Local energies of the spin-1 XXZ chain with a field along z

Each site n ∈ ℤ has a spin Sₙ of length 1 (ħ = 1), and

H = Σₙ [SˣₙSˣₙ₊₁ + SʸₙSʸₙ₊₁ + 2 SᶻₙSᶻₙ₊₁ − Sᶻₙ].

Bound the ground-state energy per site, e, by Barta's inequality with Jastrow functions.

Bounds are rounded outwards (lower ones down, upper ones and ⟨H⟩ up), but a fraction's decimal after ≈ is rounded to the nearest. Gaps come from the printed bounds.

Turning S₁, S₃, … by π about z leaves no positive off-diagonal element. The ground state is then nonnegative, so for any ψ > 0, e is an average of the local energy Hψ/ψ per site over configurations, and at least its minimum. For spins of length s and z component m, put ψ = φ Π √binomial(2s, s + m). A step from m to m ± 1 then contributes s ∓ m in place of a square root. In patterns, +, 0 and − are m = 1, 0 and −1.

For φ = 1 the local energy is 1 on the repeated pattern +, −1 on 0, 3 on −, −1.5 on +0, −4 on +−, −7/3 on ++− and −2.75 on +0+−, and a search of all patterns finds nothing lower than −4.

For φ = Πₙ u^((Sᶻₙ)²), lowering Sᶻₙ and raising Sᶻₙ₊₁ multiplies φ by u^(−2Sᶻₙ + 2Sᶻₙ₊₁ + 2) (with the values before the move).

pattern | local energy | at u = 5/3
+ | 1 | 1.0000
0 | −u² | −2.7778
− | 3 | 3.0000
+0 | −1.5 | −1.5000
+− | −2 − 2u⁻² | −2.7200
+000 | −0.75 − 0.5u² | −2.1389

Each piece of the local energy depends on at most two consecutive spins, so a configuration is a path through overlapping words, and the lowest is a cycle. The table shows a few, including the lowest from a search of them all, the pattern 0, so e ≥ −25/9 ≈ −2.7778. In units of 1/225, the pieces that depend on a word's last spin and on none later add up to 225 on ++, −225 on +0, −387 on +−, −450 on 0+, −625 on 00, 0 on 0−, −837 on −+, −225 on −0, 675 on −−. With V equal to 0 on +, 0 on 0, −212 on −, adding V(word without its first spin) − V(word without its last) brings each to −625 or more.

For φ = Πₙ u^(SᶻₙSᶻₙ₊₁), lowering Sᶻₙ and raising Sᶻₙ₊₁ multiplies φ by u^(−Sᶻₙ₋₁ + Sᶻₙ − Sᶻₙ₊₁ + Sᶻₙ₊₂ − 1).

pattern | local energy | at u = 1/2
+ | 1 | 1.0000
0 | −u⁻¹ | −2.0000
− | 3 | 3.0000
+0 | −0.5 − u | −1.0000
+− | −2 − 2u³ | −2.2500
++0−0 | 0.2 − 0.4(u⁻² + u⁻¹) | −2.2000
+00−00 | −2/3 − (1/6)(u⁻³ + u) | −2.0833

With words of four spins, the search finds no cycle below the pattern +−, so e ≥ −2.25.

For φ = Πₙ u^((Sᶻₙ)²) v^(SᶻₙSᶻₙ₊₁) w^(SᶻₙSᶻₙ₊₂), lowering Sᶻₙ and raising Sᶻₙ₊₁ multiplies φ by u^(−2Sᶻₙ + 2Sᶻₙ₊₁ + 2) v^(−Sᶻₙ₋₁ + Sᶻₙ − Sᶻₙ₊₁ + Sᶻₙ₊₂ − 1) w^(−Sᶻₙ₋₂ + Sᶻₙ₋₁ − Sᶻₙ₊₂ + Sᶻₙ₊₃).

pattern | local energy | at u = 11/9, v = 9/13, w = 6/5
+ | 1 | 1.0000
0 | −u²v⁻¹ | −2.1578
− | 3 | 3.0000
+0 | −0.5 − vw⁻² | −0.9808
+− | −2 − 2u⁻²v³w⁻⁴ | −2.21424
+00− | −0.5 − 0.5(u⁻²v + vw⁻²) − 0.125(u²v⁻³w⁴ + u²vw⁻⁴) | −2.2014

With words of six spins, the search finds no cycle below the pattern +−, so e ≥ −2.2143.

A matrix-product state of bond dimension 32 gives e ≤ −2.1723. Each row below optimizes one factor for every product of z components of its type, but for the conserved total, whose factor affects only ⟨H⟩ and is tuned for that. The factors printed above were simplified, so a row of the same type can do better. A gap is the distance to −2.1723 as a fraction of |e| ≈ 2.1723.

products | factors | e ≥ | gap | some lowest patterns | ⟨H⟩ in ψ | time without ⟨H⟩
one site | 1 | −2.733 | 26% | 0, +− | −0.876 | 0.01 s
pairs, distance ≤ 1 | 2 | −2.227 | 2.5% | +−, ++0−0, +00−00 | −1.830 | 0.01 s
pairs, distance ≤ 2 | 3 | −2.212 | 1.8% | +−, +00−, +−00 | −1.700 | 0.03 s
pairs, distance ≤ 3 | 4 | −2.199 | 1.2% | +−, ++−+0−0+−, +00−+−00+− | −1.901 | 0.1 s
pairs, distance ≤ 4 | 5 | −2.196 | 1.1% | +−, ++0−+−, ++−+0− | not computed | 0.5 s
degree ≤ 4, distance ≤ 2 | 13 | −2.209 | 1.7% | 0, +−, ++−− | −1.644 | 0.07 s
degree ≤ 4, distance ≤ 3 | 26 | −2.1812 | 0.41% | +−, +++−−−, ++−+−− | −2.027 | 1 s

So local energies and that state give −2.1812 ≤ e ≤ −2.1723. The lower bound comes from the optimized factors of the row “degree ≤ 4, distance ≤ 3”, by a separate certificate that is not printed. For comparison, locally translation-invariant density matrices on five spins give e ≥ −2.1799 (0.4 s). Altogether, with those density matrices, −2.1799 ≤ e ≤ −2.1723.